Casimir bounds for Fe₈Cr₄ as a triangulated polyhedron with 12 vertices

Sites 1, 3, 7, 9 are Cr³⁺ (s = 3/2); sites 2, 4, 5, 6, 8, 10, 11, 12 are Fe³⁺ (s = 5/2). H = Σ J Sᵢ·Sⱼ over 30 bonds (model values, cm⁻¹):
J = 40 on 2–4, 2–11, 2–12, 4–5, 4–6, 5–6, 5–8, 5–11, 6–8, 6–12, 8–10, 10–11, 10–12, 11–12
J = −4 on 1–2, 1–4, 1–5, 1–11, 2–3, 3–4, 3–6, 3–12, 5–9, 6–7, 7–8, 7–10, 7–12, 8–9, 9–10, 9–11
Bound E₀, the lowest of its 4.3×10⁸ energies, by splitting H into solvable pieces.

Bounds are rounded outwards (lower ones down, upper ones up). Gaps, the slack and its shares come from the printed numbers.

If H is a sum of pieces, E₀ is at least the sum of their lowest eigenvalues. S(A) sums the spins on the sites A, so S(A)² = Σ s(s+1) + 2Σ Sᵢ·Sⱼ. Two such spins of sizes a and b, coupled to c (written a ⊗ b → c), have S(A)·S(B) = [c(c+1) − a(a+1) − b(b+1)]/2. Images are under the 8 symmetries generated by (2 4)(5 11)(6 12)(8 10), (1 3)(5 6)(7 9)(11 12) and (1 9)(2 10)(3 7)(4 8).

Minimizing each bond, E₀ ≥ −16×4×(3/2)×(5/2) − 14×40×(5/2)×(5/2 + 1) = −5140. That would need S₅·S(4,6,8,11) = −4×8.75 = −35, below its minimum −27.5.

A star is a site with some of its neighbours. A linear program shares the couplings among stars:
  20 S₅·S(4,6,8,11) ≥ −20×(5/2)×(10 + 1) = −550; likewise S₆·S(4,5,8,12), S₁₁·S(2,5,10,12) and S₁₂·S(2,6,10,11)
  20 S₂·S(4,11,12) ≥ −20×(5/2)×(15/2 + 1) = −425; likewise S₄·S(2,5,6), S₈·S(5,6,10) and S₁₀·S(8,11,12)
  −4 S₁·S₂ ≥ −4×(3/2)×(5/2) = −15; likewise S₁·S₄, S₂·S₃, S₃·S₄, S₇·S₈, S₇·S₁₀, S₈·S₉ and S₉·S₁₀
  −4 S₁·S₅ ≥ −4×(3/2)×(5/2) = −15; likewise S₁·S₁₁, S₃·S₆, S₃·S₁₂, S₅·S₉, S₆·S₇, S₇·S₁₂ and S₉·S₁₁
Pairs in several pieces get their full J: 2×20 = 40 on 2–4, 2–11, 5–6, 5–11 (and pairs equivalent by symmetry). So E₀ ≥ −4×550 − 4×425 − 8×15 − 8×15 = −4140. No weights do better: ⟨Sᵢ·Sⱼ⟩ = 3.75 on 1–2, 1–5; −8.75 on 2–4, 5–6; −6.25 on 2–11, 5–11 (and images) obeys all such inequalities at this energy. But it makes S(2,11,12)² = 26.25 + 2×(−2×6.25 − 8.75) = −16.25, below its minimum 0.75.

Adding triangles:
  20 S₅·S(4,8,11) ≥ −20×(5/2)×(15/2 + 1) = −425; likewise S₆·S(4,8,12), S₁₁·S(2,5,10) and S₁₂·S(2,6,10)
  10 S(2,11,12)² ≥ 10×(1/2)×(3/2) = 7.5; likewise S(4,5,6)², S(5,6,8)² and S(10,11,12)²
  −4 S₁·S₂ ≥ −4×(3/2)×(5/2) = −15; likewise S₁·S₄, S₂·S₃, S₃·S₄, S₇·S₈, S₇·S₁₀, S₈·S₉ and S₉·S₁₀
  −4 S₁·S₅ ≥ −4×(3/2)×(5/2) = −15; likewise S₁·S₁₁, S₃·S₆, S₃·S₁₂, S₅·S₉, S₆·S₇, S₇·S₁₂ and S₉·S₁₁
  40 S₂·S₄ ≥ −40×(5/2)×(5/2 + 1) = −350; likewise S₈·S₁₀
Pairs in several pieces get their full J: 2×20 = 40 on 2–11, 5–6, 5–11 (and pairs equivalent by symmetry). Subtract the squares' s(s+1) terms, 120×8.75 = 1050. So E₀ ≥ −4×425 + 4×7.5 − 8×15 − 8×15 − 2×350 − 1050 = −3660. Bicliques such as S(2,5)·S(1,4,11) gain nothing.

S(A)², S(B)² and S(A)·S(B) commute, so mixed pieces are solvable too, bonded or not:
  8.9 S₅·S(4,6,8,11) + 1.8 S(4,6,8,11)² is least at 5/2 ⊗ 6 → 7/2: 8.9×(−17.5) + 1.8×42 = −80.15 [4 images]
  −1.8 S(5,11)·S(3,6,12) + 1.95 S(5,11)² + 0.25 S(3,6,12)² is least at 0 ⊗ 1/2 → 1/2: −1.8×0 + 1.95×0 + 0.25×0.75 = 0.1875 [4 images]
  −4 S₂·S(1,5,6) + 0.9 S(1,5,6)² is least at 5/2 ⊗ 11/2 → 8: −4×13.75 + 0.9×35.75 = −22.825 [8 images]
  20 S₂·S(4,11,12) + 3.3 S(4,11,12)² is least at 5/2 ⊗ 15/2 → 5: 20×(−21.25) + 3.3×63.75 = −214.625 [4 images]
  7.5 S(2,10)·S(11,12) − 3.6 S(2,10)² + 4.5 S(11,12)² is least at 5 ⊗ 5 → 0: 7.5×(−30) − 3.6×30 + 4.5×30 = −198 [2 images]
  −6.3 S₁·S(5,11) + 3.35 S(5,11)² is least at 3/2 ⊗ 1 → 5/2: −6.3×1.5 + 3.35×2 = −2.75 [4 images]
  −2.2 S₂·S₅ ≥ −2.2×(5/2)×(5/2) = −13.75; likewise S₂·S₆, S₄·S₁₁, S₄·S₁₂, S₅·S₁₀, S₆·S₁₀, S₈·S₁₁ and S₈·S₁₂
Pairs in several pieces get their full J: 1.8 + 0.5 − 6.3 = −4 on 1–5; 1.8 − 1.8 = 0 on 1–6; 2×20 = 40 on 2–4; 6.6 + 3.6 − 2.2 − 2×4 = 0 on 2–5; 2×3.6 − 7.2 = 0 on 2–10; 20 + 8.9 + 7.5 + 3.6 = 40 on 2–11; 9 + 2×8.9 + 2×6.6 + 4×1.8 − 4×1.8 = 40 on 5–6; 2×8.9 + 2×6.7 + 2×3.9 + 2×0.5 = 40 on 5–11; 2×3.6 − 4×1.8 = 0 on 5–12 (and pairs equivalent by symmetry). Subtract the squares' s(s+1) terms, 130.8×8.75 + 8.2×3.75 = 1175.25. So E₀ ≥ −4×80.15 + 4×0.1875 − 8×22.825 − 4×214.625 − 2×198 − 4×2.75 − 8×13.75 − 1175.25 = −3053.2.

Any state's mean energy bounds E₀ from above. A collinear state with 2, 5, 6, 10 down frustrates 1–2, 1–5, 2–3, 3–6, 5–6, 5–9, 6–7, 7–10, 9–10, 11–12 and gives −12×250 − 8×15 + 8×15 + 2×250 = −2500. In a coupled state Sᵢ acts as gᵢS(A) (projection theorem), with g = 1 at first. Joining A to B adds the energy K times the product S(A)·S(B), where K = Σ J gᵢgⱼ over the bonds between them:
  Align S(2,6,10) to 15/2: g = 1/3.
  Align S(4,8,11) to 15/2: g = 1/3.
  S₁ with S₃, 3/2 ⊗ 3/2 → 0: product (0 − 3.75 − 3.75)/2 = −3.75, K = 0, energy 0.
  S₇ with S₉, 3/2 ⊗ 3/2 → 0: product (0 − 3.75 − 3.75)/2 = −3.75, K = 0, energy 0.
  S(4,8,11) with S₅, 15/2 ⊗ 5/2 → 5: product (30 − 63.75 − 8.75)/2 = −21.25, K = 3×40×(1/3) = 40, energy −850; g scales by (63.75 − 21.25)/30 = 17/12 and −5/12.
  S(4,5,8,11) with S₁₂, 5 ⊗ 5/2 → 15/2: product (63.75 − 30 − 8.75)/2 = 12.5, K = 40×(17/36) = 170/9, energy 2125/9; g scales by (30 + 12.5)/63.75 = 2/3 and 1/3.
  S(2,6,10) with S(4,5,8,11,12), 15/2 ⊗ 15/2 → 0: product (0 − 63.75 − 63.75)/2 = −63.75, K = 6×40×(17/54)×(1/3) + 3×40×(1/3)×(1/3) + 40×(−5/18)×(1/3) = 940/27, energy −19975/9.
So E₀ ≤ −850 + 2125/9 − 19975/9 = −8500/3, with S = 0.

method | certified E₀ | relative gap to −2893.1
30 bonds | ≥ −5140.0 | 78%
+ 376 stars | ≥ −4140.0 | 43%
+ 20 triangles | ≥ −3660.0 | 27%
+ 43 bicliques | ≥ −3660.0 | 27%
34 pieces as above | ≥ −3053.2 | 5.5%
best mixed pieces found on pairs, ≤ 6 connected sites, stars or bicliques (0.2 s) | ≥ −3025.2 | 4.6%
SDP, ⟨O†O⟩ ≥ 0 for O linear in the spins (15 moments, <0.1 s) | ≥ −3506.0 | 21%
SDP, O quadratic (348 moments, 0.5 s) | ≥ −2907.3 | 0.49%
collinear | ≤ −2500.0 | 14%
coupled | ≤ −2833.3 | 2.1%
matrix-product state (80 multiplets kept, S = 1, 5 s) | ≤ −2893.1 | 0

Uncertified ⟨Sᵢ·Sⱼ⟩, averaged over images, in the matrix-product state (coupled state in brackets): 0.06 (0.00) on 1–2, 0.02 (0.00) on 1–5, −7.06 (−6.69) on 2–4, −6.61 (−6.89) on 2–11, 4.80 (5.90) on 5–6, −7.45 (−7.08) on 5–11. The last split's slack, −2893.1 + 3053.2 = 160.1, divides among its pieces by how far their means in that state (from unrounded correlations) exceed their minima:
piece | mean | minimum | share with images
−6.3 S₁·S(5,11) + 3.35 S(5,11)² | 8.4 | −2.75 | 28%
−4 S₂·S(1,5,6) + 0.9 S(1,5,6)² | −18.7 | −22.825 | 21%
7.5 S(2,10)·S(11,12) − 3.6 S(2,10)² + 4.5 S(11,12)² | −183 | −198 | 19%
−1.8 S(5,11)·S(3,6,12) + 1.95 S(5,11)² + 0.25 S(3,6,12)² | 5.5 | 0.1875 | 13%
20 S₂·S(4,11,12) + 3.3 S(4,11,12)² | −210.8 | −214.625 | 10%
−2.2 S₂·S₅ | −12.7 | −13.75 | 5%
8.9 S₅·S(4,6,8,11) + 1.8 S(4,6,8,11)² | −78.3 | −80.15 | 5%
Rounding makes the shares total 101%.